Checking a proposed bound for the XY model on a star with four arms

Each site has a spin ½ with Pauli matrices X, Y, Z, and a string is a product of these. A bound on the lowest eigenvalue E₀ is claimed by adding the numbered lines. Is the proof sound, and is the claim true?
  (a) H = 3X₁X₂ + 3X₁X₃ + 3X₁X₄ + 3X₁X₅ + Y₁Y₂ + Y₁Y₃ + Y₁Y₄ + Y₁Y₅
    (1) 3X₁X₂ + Y₁Y₃ + 3X₁X₄ ≥ −√19, as these anticommute
    (2) Y₁Y₂ + 3X₁X₃ ≥ −√10, as these anticommute
    (3) Y₁Y₅ ≥ −1
    (4) Y₁Y₄ + 3X₁X₅ ≥ −√10, as these anticommute
    Claim: E₀ ≥ −1 − 2√10 − √19
  (b) H = −4X₁X₂ − 4X₁X₃ − 4X₁X₄ − 4X₁X₅ − 3Y₁Y₂ − 3Y₁Y₃ − 3Y₁Y₄ − 3Y₁Y₅
    (1) −4X₁X₂ − 3Y₁Y₃ ≥ −5, as these anticommute
    (2) −3Y₁Y₂ − 4X₁X₃ ≥ −5, as these anticommute
    (3) −4X₁X₄ − 3Y₁Y₅ ≥ −5, as these anticommute
    (4) −3Y₁Y₄ − 4X₁X₅ ≥ −5, as these anticommute
    Claim: E₀ ≥ −20
  (c) H = −4X₁X₂ − 4X₁X₃ − 4X₁X₄ − 4X₁X₅ − Y₁Y₂ − Y₁Y₃ − Y₁Y₄ − Y₁Y₅
    (1) −4X₁X₂ − Y₁Y₃ − 4X₁X₄ ≥ −√33, as these anticommute
    (2) −Y₁Y₂ − 4X₁X₃ ≥ −√17, as these anticommute
    (3) −Y₁Y₅ ≥ −1
    (4) −Y₁Y₄ − 4X₁X₅ ≥ −√17, as these anticommute
    Claim: E₀ ≥ −1 − 2√17 − √33

Proved bounds are rounded outwards (lower ones down, upper ones up). Percentages come from the rounded numbers as printed.

(a) Line by line:
(1) X₁X₂ and X₁X₄ commute, and leave the cross term 2(3X₁X₂)(3X₁X₄) = 18X₂X₄. The square is 19 + 18X₂X₄, so the minimum is −√37, not −√19.
(2) (Y₁Y₂ + 3X₁X₃)² = 10, so the minimum is −√10.
(3) (Y₁Y₅)² = 1, so the minimum is −1.
(4) (Y₁Y₄ + 3X₁X₅)² = 10, so the minimum is −√10.
The left sides add up to H. With line (1) corrected, the argument proves only E₀ ≥ −√37 − √10 − 1 − √10 = −1 − 2√10 − √37 ≥ −13.4074, against the claimed −1 − 2√10 − √19 ≈ −11.6835.

For an upper bound, take these blocks side by side (unnormalized, with Z = 1 on ↑):
  4|↑↑↑⟩ + 5|↑↑↓⟩ + 5|↑↓↑⟩ + 5|↑↓↓⟩ − 5|↓↑↑⟩ − 5|↓↑↓⟩ − 5|↓↓↑⟩ − 4|↓↓↓⟩ on sites 1, 3 and 4, with ⟨X₁⟩ = ⟨X₁X₃⟩ = ⟨X₁X₄⟩ = −90/91, ⟨Y₁⟩ = 0, ⟨Y₁Y₃⟩ = ⟨Y₁Y₄⟩ = −10/91
  |↑⟩ + |↓⟩ on site 2, with ⟨X₂⟩ = 1, ⟨Y₂⟩ = 0
  |↑⟩ + |↓⟩ on site 5, with ⟨X₅⟩ = 1, ⟨Y₅⟩ = 0
A term's mean is the product of its parts' means in the blocks. This gives ⟨H⟩ = 3·(−90/91) + 3·(−90/91) + 3·(−90/91) + 3·(−90/91) − 10/91 − 10/91 = −1100/91 ≤ −12.0879. That is below the claimed bound, so the claim is false.

Hence −13.4074 ≤ E₀ ≤ −12.0879, a gap of 11% of the trial energy's depth below the spectrum's mean (at 0). Numerically (uncertified) E₀ ≈ −12.2261, so the lower bound has 90% of the slack.

(b) Line by line:
(1) (−4X₁X₂ − 3Y₁Y₃)² = 25, so the minimum is −5.
(2) (−3Y₁Y₂ − 4X₁X₃)² = 25, so the minimum is −5.
(3) (−4X₁X₄ − 3Y₁Y₅)² = 25, so the minimum is −5.
(4) (−3Y₁Y₄ − 4X₁X₅)² = 25, so the minimum is −5.
The left sides add up to H. So the proof is sound, and E₀ ≥ −20.

For an upper bound, start from the uniform mixture with X₁X₂ = X₁X₃ = X₁X₄ = X₁X₅ = 1. With c = cos θ and s = sin θ, U = exp(iθG/2) has U†PU = cP + i·sPG if P anticommutes with G. Apply U in turn for
  G = Z₁X₂Y₅, c₁ = 24/25, s₁ = −7/25
  G = Z₁Y₃X₅, c₂ = 24/25, s₂ = −7/25
  G = Z₁Y₂X₃, c₃ = 24/25, s₃ = −7/25
  G = Z₁X₃Y₄, c₄ = 40/41, s₄ = −9/41
Only products of the fixed strings have nonzero means in the starting state, so ⟨X₁X₂⟩ = c₁c₂c₄ = 4608/5125, ⟨X₁X₃⟩ = c₁c₃c₄ = 4608/5125, ⟨X₁X₄⟩ = c₁c₂c₃ = 13824/15625, ⟨X₁X₅⟩ = c₂c₃c₄ = 4608/5125, ⟨Y₁Y₂⟩ = −c₁s₃c₄ = 1344/5125, ⟨Y₁Y₃⟩ = −s₂ = 7/25, ⟨Y₁Y₄⟩ = −c₁c₃s₄ = 5184/25625, ⟨Y₁Y₅⟩ = −s₁c₃c₄ = 1344/5125. This gives ⟨H⟩ = −4·(4608/5125) − 4·(4608/5125) − 4·(13824/15625) − 4·(4608/5125) − 3·(1344/5125) − 3·(7/25) − 3·(5184/25625) − 3·(1344/5125) ≤ −17.3487.

Hence −20 ≤ E₀ ≤ −17.3487, a gap of 15% of the trial energy's depth below the spectrum's mean (at 0). Numerically E₀ ≈ −17.7139, so the lower bound has 86% of the slack.

(c) Line by line:
(1) X₁X₂ and X₁X₄ commute, and leave the cross term 2(−4X₁X₂)(−4X₁X₄) = 32X₂X₄. The square is 33 + 32X₂X₄, so the minimum is −√65, not −√33.
(2) (−Y₁Y₂ − 4X₁X₃)² = 17, so the minimum is −√17.
(3) (−Y₁Y₅)² = 1, so the minimum is −1.
(4) (−Y₁Y₄ − 4X₁X₅)² = 17, so the minimum is −√17.
The left sides add up to H. With line (1) corrected, the argument proves only E₀ ≥ −√65 − √17 − 1 − √17 = −1 − 2√17 − √65 ≥ −17.3085, against the claimed −1 − 2√17 − √33 ≈ −14.9908.

For an upper bound, take the uniform mixture with X₁X₂ = X₁X₃ = X₁X₄ = X₁X₅ = 1. Only products of the fixed strings have nonzero means, so ⟨Y₁Y₂⟩ = ⟨Y₁Y₃⟩ = ⟨Y₁Y₄⟩ = ⟨Y₁Y₅⟩ = 0. This gives ⟨H⟩ = −4 − 4 − 4 − 4 = −16. That is below the claimed bound, so the claim is false.

Hence −17.3085 ≤ E₀ ≤ −16, a gap of 8.2% of the trial energy's depth below the spectrum's mean (at 0). Numerically E₀ ≈ −16.1682, so the lower bound has 87% of the slack.